Barta's bound for the XXZ model on a 17-site fragment of the honeycomb lattice

For 17 spins 1/2, H = Σ (SᵢˣSⱼˣ + SᵢʸSⱼʸ + 2 SᵢᶻSⱼᶻ) over 19 bonds: 1–2, 1–4, 3–4, 3–5, 4–6, 5–8, 6–7, 6–9, 7–10, 8–9, 8–11, 9–12, 10–13, 11–14, 12–13, 12–15, 14–15, 15–16, 16–17. Bound the lowest energy E with total Sᶻ = 1/2, and the step from E to the lowest energy with Sᶻ = 3/2.

Bounds are rounded outwards (lower ones down, upper ones up) unless marked “about”, and the stars' minima are rounded down. Errors and the step's range come from the printed bounds.

Rotating the sublattice {1,3,6,8,10,12,14,16} by π about z (Marshall) makes every exchange element −1/2, so E ≥ min Hψ/ψ for any ψ > 0 on the 24,310 configurations with 8 spins down. If a counts antiparallel bonds, ψ = 1 has Hψ/ψ = 9.5 − 1.5a. As a is at most 19 and averages 19×2×8×9/(17×16) = 171/17, −19 ≤ E ≤ −5.588.

Take ψ = tᵃ with t = 1.58. Exchanging an antiparallel bond's spins adds −½t^(the change in a) to the diagonal energy. The worst configuration at each a:
a | configurations | down spins of the worst | Hψ/ψ
19 | 1 | {1,3,6,8,10,12,14,16} | −9.5 − ½(2t⁻¹ + 4t⁻² + 8t⁻³ + 5t⁻⁴) ≥ −12.350
18 | 4 | {2,3,6,8,10,12,14,16} | −8.5 − ½(t + 2t⁻¹ + 5t⁻² + 6t⁻³ + 4t⁻⁴) ≥ −12.006
17 | 18 | {1,3,6,8,10,11,12,16} | −7.5 − ½(t² + 4t⁻¹ + 5t⁻² + 4t⁻³ + 3t⁻⁴) ≥ −11.764
16 | 89 | {1,4,6,8,10,12,14,16} | −6.5 − ½(t³ + t + 3t⁻¹ + 4t⁻² + 4t⁻³ + 3t⁻⁴) ≥ −11.761
15 | 300 | {1,3,6,8,9,10,14,16} | −5.5 − ½(t⁴ + 1 + 7t⁻¹ + 4t⁻² + 2t⁻³) ≥ −12.386
14 | 822 | {2,3,6,8,9,10,14,16} | −4.5 − ½(t⁴ + t + 2 + 7t⁻¹ + 3t⁻²) ≥ −12.223
13 | 1799 | {1,3,8…12,16} | −3.5 − ½(t⁴ + t² + t + 2 + 6t⁻¹ + 2t⁻²) ≥ −11.954
12 | 3063 | {1,4,6,8,9,10,14,16} | −2.5 − ½(t⁴ + t³ + 3t + 1 + 4t⁻¹ + 2t⁻²) ≥ −12.125
11 | 4077 | {1,3,4,8,10,14,15,16} | −1.5 − ½(2t⁴ + 2t + 5 + 2t⁻³) ≥ −12.066
10 | 4441 | {1,4,6,8,9,10,11,16} | −0.5 − ½(t⁴ + 2t³ + t² + 3t + 1 + t⁻¹ + t⁻²) ≥ −12.196
9 | 3928 | {2,3,5,7,12,13,14,15} | 0.5 − ½(t⁴ + 3t³ + t² + 2t + 1 + t⁻²) ≥ −12.061
8 | 2972 | {2,3,5,7,10,14,15,16} | 1.5 − ½(t⁴ + 3t³ + 2t² + 2t) ≥ −11.609
7 | 1760 | {1,3,4,5,12,13,14,15} | 2.5 − ½(2t⁴ + 2t³ + 2t² + t) ≥ −10.963
6 | 744 | {1,2,5,8,9,10,12,13} | 3.5 − ½(2t⁴ + 2t³ + 2t²) ≥ −9.173
5 | 229 | {1,2,4,6,8,9,11,14} | 4.5 − ½(t⁴ + 4t³) ≥ −6.505
4 | 55 | {3,4,6,7,9,10,12,13} | 5.5 − ½(2t⁴ + t³ + t²) ≥ −3.953
3 | 8 | {1…5,8,11,14} | 6.5 − ½(2t⁴ + t³) ≥ −1.705
So E ≥ −12.386. Raising t worsens the row a = 15, and lowering it a = 19. Numerically, those values of a hold 8.8% and 42% of the true state's weight.

For comparison, a star of d bonds with Sᶻ = m has its lowest level at −Δ/4 − ½√((d+1)²/4 + (Δ² − 1)m²) if |m| ≤ (d − 1)/2, where Δ = 2 is the zz coupling. Its polarized states, at Δd/4, lie higher. H is the sum of the stars of 2 and 3 bonds around {1,3,6,8,10,12,14,16}, with the minima −0.5 − ½√(1.5² + 3×0.5²) and −0.5 − ½√(2² + 3×1²), so E ≥ −5×1.367 − 3×1.823 = −12.304.

The eigenvector certifies −11.33364 ≤ E ≤ −11.33363. Barta's and Rayleigh's bounds, each optimized, with parameters counted after symmetry and errors relative to that upper end:
  tᵃ (1 parameter): −12.367 (9.1%) and −10.490 (7.4%)
  a factor per bond and site (19 parameters, 0.4 s): −11.817 (4.3%) and −11.014 (2.8%)
  + pairs at distance 2 (34 parameters, 0.8 s): −11.701 (3.2%) and −11.239 (0.83%)
  + all pairs (72 parameters, 3 s): −11.543 (1.8%) and −11.283 (0.45%)
Rayleigh's best t is about 2.265, and at its unrounded value Barta's bound is about −41.7.

With 7 spins down, such functions give [−10.204, −9.685]. So by them alone the step lies between −10.204 + 11.283 = 1.079 and −9.685 + 11.543 = 1.858. That sector's eigenvector certifies [−9.75164, −9.75163], and the two eigenvectors narrow the difference to [1.58199, 1.58201].